Electrons at fillings 1/7, 1/3 and 1/2 of a Landau level that is 75% n = 1 and 25% n = 0, between two metal gates

Spin-polarized electrons on the infinite plane are confined to a Landau level that is 75% n = 1 and 25% n = 0, with ν particles per flux quantum. Lengths are in magnetic lengths ℓ, and energies in e²/ℓ. Metal planes lie at distance 5 on both sides. The pair potential is v(r) = Σⱼ (−1)ʲ/√(r² + 100j²), summed over all integers j, with transform v̂(k) = 2π tanh(5k)/k. The level's form factor is F = 1 − (3/8)x, with x = k². We bound ε, the least interaction energy per particle less the uniform mean field, in this projected model.

Bounds are rounded outwards: lower ones and their terms down, and upper ones (the trial states' energies) up. Gaps and percentages come from the printed numbers.

The guiding centres Rⱼ have a structure factor s = ⟨|Σⱼ exp(ik·Rⱼ)|²⟩/N ≥ 0, averaged over angles and without the mean density's peak. Write x = k² and [f] = ∫s f exp(−x/2) dx. A particle has on average aₘ = 2ν − 2(−1)ᵐ + [Lₘ] ≥ 0 partners of relative angular momentum m, with Laguerre's Lₘ(x). The statistics make aₘ = 0 for even m. With U = (1 − (3/8)x)² v̂/(4π), ε = ε₀ + [U]/2, where ε₀ = −½∫U exp(−x/2) dx = −0.35384, rounded down. Since s ≥ 0, any W ≤ U has [W] ≤ [U]. A certificate is a W whose moment the constraints bound from below. Interval arithmetic proves each inequality for all x > 0.

Those are the pair constraints. For three-fermion operators O, ⟨O†O + OO†⟩ ≥ 0 gives matrix conditions on the same unknowns. T2 is for a pair with odd m and a hole with angular momentum j about it, up to some m + j. Its diagonal is aₘ/4 + [ψ] ≥ 1, where ψ = 2(i!/(i + l)!) xˡ Lᵢ⁽ˡ⁾(x)² exp(−x/2), i = min(m, j) and l = |m − j|. T1 is for three particles, up to some total angular momentum, and starts with 3a₁ + a₃ ≥ 16 − 16/(3ν).

ν = 1/7.
W = 0.289L₀ + 0.153L₁ + 0.12L₂ + 0.041L₃ + 0.015L₄ + 0.005L₅ = 0.623 − 0.601x + 0.383x²/2 − 0.151x³/6 + 0.04x⁴/24 − 0.005x⁵/120 ≤ U

x | 0.5 | 1.3 | 2 | 5.1 | 7 | 13.1
U | 0.4660 | 0.1152 | 0.0221 | 0.1844 | 0.4990 | 2.115
W | 0.3673 | 0.1146 | 0.0110 | 0.1842 | 0.4687 | 2.045

So [W] = 0.45 − 1.246ν + 0.153a₁ + 0.041a₃ + 0.005a₅, and ε ≥ −0.35384 + 0.13600 = −0.21784.

ν = 1/3. Use T2 for m = 1 and j = 2, with ψ = x(2 − x)² exp(−x/2). The optimum with pair constraints alone violates it, with a₁/4 + [ψ] = 0.851.
W = 0.1458L₀ + 0.0667L₁ + 0.0569L₂ + 0.0047L₃ + 0.0216ψ = 0.2741 − 0.1946x + 0.071x²/2 − 0.0047x³/6 + 0.0216ψ ≤ U

x | 0.5 | 1 | 2.4 | 4 | 5.8 | 12.6
U | 0.4660 | 0.1953 | 0.0032 | 0.0625 | 0.2866 | 1.955
W | 0.2045 | 0.1273 | 0.0032 | 0.0603 | 0.2863 | 1.947

So [W] = 0.2842 − 0.5482ν + 0.0613a₁ + 0.0047a₃ + 0.0216(a₁/4 + [ψ] − 1), and ε ≥ −0.35384 + 0.05073 = −0.30311.

ν = 1/2. Use T2 for m = 1 and j = 3, with ψ = (1/3)x²(3 − x)² exp(−x/2). The optimum with pair constraints alone violates it, with a₁/4 + [ψ] = 0.798.
W = 0.0756L₀ + 0.028925L₁ + 0.044L₂ + 0.0086L₃ + 0.0125ψ = 0.157125 − 0.142725x + 0.0698x²/2 − 0.0086x³/6 + 0.0125ψ ≤ U

x | 0.5 | 1 | 2 | 3.2 | 5 | 7 | 10 | 15
U | 0.4660 | 0.1953 | 0.0221 | 0.0112 | 0.1712 | 0.4990 | 1.196 | 2.762
W | 0.0994 | 0.0580 | 0.0059 | 0.0112 | 0.1710 | 0.4752 | 0.9241 | 1.106

So [W] ≥ 0.06539 + 0.0125(a₁/4 + [ψ] − 1) + 0.0086(3a₁ + a₃ − 16/3), and ε ≥ −0.35384 + 0.03269 = −0.32115.

Upper bounds come from Hartree–Fock states. Uniform occupation gives νε₀, and each density wave adds its direct energy less its exchange. Laughlin's 1/p state has aₘ = 0 for m < p, so its energy is at most the largest that the constraints then allow. Each crystal starts as named and is iterated towards self-consistency, which changes its pattern where marked.

State | ν = 1/7 | ν = 1/3 | ν = 1/2
uniform occupation | −0.0505 | −0.1179 | −0.1769
stripes | −0.1637 (period 5.7) | −0.2390 (period 4.5) | −0.2724 (period 4.3)
triangular Wigner crystal | −0.1993 | −0.2633 | −0.2783
triangular crystal of 2-particle bubbles | −0.1853 (relaxed to a honeycomb) | −0.2327 | −0.2759
Laughlin fluid | −0.0575 (1/7) | −0.1422 (1/3) | –
triangular crystal of 3-particle bubbles | – | −0.1882 | −0.2622
domains of Laughlin's 1/3 and 2/3 | – | – | −0.0738

Optimized lower bounds follow, first from the pair constraints up to a given m, and last with one group of them left out.

Constraints | ν = 1/7 | ν = 1/3 | ν = 1/2 | Time
s ≥ 0 alone | −0.3539 | −0.3539 | −0.3539 | –
m ≤ 1 | −0.3495 | −0.3539 | −0.3539 | 0.04 s
m ≤ 3 | −0.2360 | −0.3063 | −0.3284 | 0.05 s
m ≤ 5 | −0.2170 | −0.3063 | −0.3235 | 0.05 s
m ≤ 7 | −0.2109 | −0.3063 | −0.3233 | 0.06 s
m ≤ 11 | −0.2086 | −0.3044 | −0.3230 | 0.1 s
m ≤ 15 | −0.2086 | −0.3036 | −0.3230 | 0.1 s
m ≤ 19 | −0.2085 | −0.3035 | −0.3229 | 0.1 s
pairs and T1 to 15 | −0.2085 | −0.3035 | −0.3122 | 0.2 s
pairs and T2 to 4 | −0.2085 | −0.3013 | −0.3217 | 0.2 s
pairs and T2 to 10 | −0.2085 | −0.2923 | −0.3105 | 0.4 s
pairs and T1 to 15 and T2 to 16 | −0.2083 | −0.2905 | −0.3087 | 1.8 s
m ≤ 19 without the statistics' zeros | −0.2086 | −0.3057 | −0.3263 | –
m ≤ 19 without aₘ ≥ 0 | −0.3014 | −0.3131 | −0.3233 | –

With gaps relative to the best trial state's gain over uniform occupation:
At ν = 1/7, −0.2083 ≤ ε ≤ −0.1993 (6.0%); T1 and T2 close 2.2% of the gap that pairs leave.
At ν = 1/3, −0.2905 ≤ ε ≤ −0.2633 (19%); T1 and T2 close 32% of the gap that pairs leave.
At ν = 1/2, −0.3087 ≤ ε ≤ −0.2783 (30%); T1 and T2 close 32% of the gap that pairs leave.

The first amplitudes at the relaxations' optima are uncertified, and 0 means under 0.0005.

m | 1 | 3 | 5 | 7
pseudopotential Vₘ | 0.339 | 0.179 | 0.109 | 0.0764
ν = 1/7: aₘ with pair constraints | 0 | 0 | 0 | 0
with T1 and T2 | 0 | 0 | 0 | 0
in the best trial state | 0 | 0.01 | 0.10 | 0.39
ν = 1/3: aₘ with pair constraints | 0 | 0.38 | 4.96 | 0.89
with T1 and T2 | 0 | 1.46 | 2.40 | 1.28
in the best trial state | 0.28 | 1.40 | 2.08 | 1.52
ν = 1/2: aₘ with pair constraints | 0.30 | 3.86 | 2.96 | 0
with T1 and T2 | 0.72 | 3.16 | 2.02 | 1.29
in the best trial state | 1.18 | 2.57 | 1.99 | 1.50